Stability against breakup of charges (+3, −1, +1, −3) of masses (5, 3, 1, 1) in a plane

Four point charges move in a continuous plane, with H = Σ pᵢ²/2mᵢ + Σᵢ<ⱼ qᵢqⱼ/rᵢⱼ and ħ = 1. Particles 1 to 4 have charges +3, −1, +1, −3 and masses 5, 3, 1, 1. E is the bottom of the spectrum, at zero total momentum. Labels such as 12 name groups of particles. Is there a bound state, and by how much?

All bounds are rounded outwards (lower ones down, upper ones up), with T and the required −V rounded up. Percentages come from the printed numbers and, except the first trial function's, are rounded down.

By the HVZ theorem the continuum starts at the lowest breakup into two fragments. A trial energy proves binding only against lower bounds on those. A fragment with no attraction counts as 0, and a pair with attraction −g/r and ν = 1/mᵢ + 1/mⱼ has −2g²/ν. Triples are bounded below by a verified local energy (Barta) or by their pairs. Upper bounds come from Gaussians or from their own breakups. Rounded outwards:
12: g = 3, ν = 8/15, energy −33.75
14: g = 9, ν = 1.2, energy −135
23: g = 1, ν = 4/3, energy −1.5
34: g = 3, ν = 2, energy −9
123: [−33.805, −33.750], not shown to be below its pair 12
124: [−135.613, −135.156], at least 0.11% below its pair 14
134: [−135.244, −135.000], not shown to be below its pair 14
234: [−9.014, −9.000], not shown to be below its pair 34

The breakups are:
fragments | their charges | energy
14 + 23 | 0, 0 | −136.5
124 + 3 | −1, +1 | [−135.613, −135.156]
134 + 2 | +1, −1 | [−135.244, −135.000]
12 + 34 | +2, −2 | −42.75
123 + 4 | +3, −3 | [−33.805, −33.750]
234 + 1 | −3, +3 | [−9.014, −9.000]
13 + 24 | +4, −4 | 0
The lowest is 14 + 23.

A first trial function is exp(−Σ aᵢⱼrᵢⱼ²), with a₁₂ = 0.33, a₁₄ = 88, a₂₃ = 0.85, a₃₄ = 0.036 and the rest zero. Its kinetic energy is Σaν ≈ (0.33 × 8/15 + 88 × 1.2 + 0.85 × 4/3 + 0.036 × 2) ≈ 107.0. Each ⟨1/r⟩ is √(2π/Ω), where Ω is the pair's resistance in a network of conductances aᵢⱼ: Ω₁₂ = 2.743, Ω₁₃ = 3.654, Ω₁₄ = 0.01136, Ω₂₃ = 1.133, Ω₂₄ = 2.753, Ω₃₄ = 3.662. The potential energy is −3 × 1.513 + 3 × 1.311 − 9 × 23.52 − 2.355 + 3 × 1.511 − 3 × 1.310 ≈ −214.0. The total, about −107.0, is 22% short of −136.500.

Sums of such Gaussians, with every aᵢⱼ locally optimized as a random search adds terms, under a growing cap on their widths, give in ball arithmetic the upper bounds U. Margins are relative, and rounded down.
Gaussians | U | margin below −136.500 | seconds
1 | −107.2 | −21.5% | 0.06
3 | −134.3 | −1.62% | 0.2
8 | −136.2 | −0.220% | 0.6
20 | −136.485 | −0.0110% | 1.3
60 | −136.752 | 0.184% | 2.8
200 | −136.796 | 0.216% | 9.9

U first passes −136.500 with 60 Gaussians. The system is bound, by at least 0.296. A separate splitting of H into triples gives E ≥ −138.39, so the binding energy is at most 1.89.

In the last trial state (⟨1/r⟩ is rounded so as to raise the energy, and ⟨r⟩ is uncertified):
pairs | qᵢqⱼ | ⟨1/r⟩ | ⟨r⟩ | ⟨r⟩ of the pair alone
12 | −3 | 5.0194 | 0.555 | 0.0889
13 | +3 | 2.2269 | 0.797 | –
14 | −9 | 29.713 | 0.0677 | 0.0667
23 | −1 | 3.1003 | 0.634 | 0.667
24 | +3 | 4.0667 | 0.563 | –
34 | −3 | 2.2967 | 0.799 | 0.333
Its potential energy is thus V ≤ −273.58, and its kinetic energy is found to be T ≤ 115.09/m₁ + 5.3406/m₂ + 1.3054/m₃ + 110.70/m₄. For other masses the same state, best dilated, gives E ≤ −V²/(4T). That proves binding if it's below each breakup whose fragments don't have opposite charges, since a 1/r tail binds any that do. For example:
change | T | E ≤ | those breakups ≥ | verdict
m₁ × 0.5 | 159.83 | −117.07 | −117.22 (14 + 23) | undecided
m₁ × 0.9 | 139.37 | −134.25 | −134.05 (14 + 23) | bound
m₁ × 1.1 | 134.72 | −138.89 | −138.58 (14 + 23) | bound
m₁ × 2 | 125.30 | −149.33 | −148.78 (14 + 23) | bound
m₂ × 0.5 | 138.59 | −135.01 | −136.20 (14 + 23) | undecided
m₂ × 0.9 | 137.01 | −136.57 | −136.46 (14 + 23) | bound
m₂ × 1.1 | 136.65 | −136.93 | −136.54 (14 + 23) | bound
m₂ × 2 | 135.92 | −137.66 | −136.72 (14 + 23) | bound
m₄ × 0.5 | 247.51 | −75.59 | −75.14 (14 + 23) | bound
m₄ × 0.9 | 149.11 | −125.48 | −125.06 (14 + 23) | bound
m₄ × 1.1 | 126.74 | −147.63 | −147.57 (14 + 23) | bound
m₄ × 2 | 81.454 | −229.71 | −232.93 (14 + 23) | undecided
At the original masses it's enough that −V ≥ 273.31 > √(4 × 136.81 × 136.500). The repulsions add up to at most 18.89 and can only raise thresholds, so they could all be 1.4% stronger.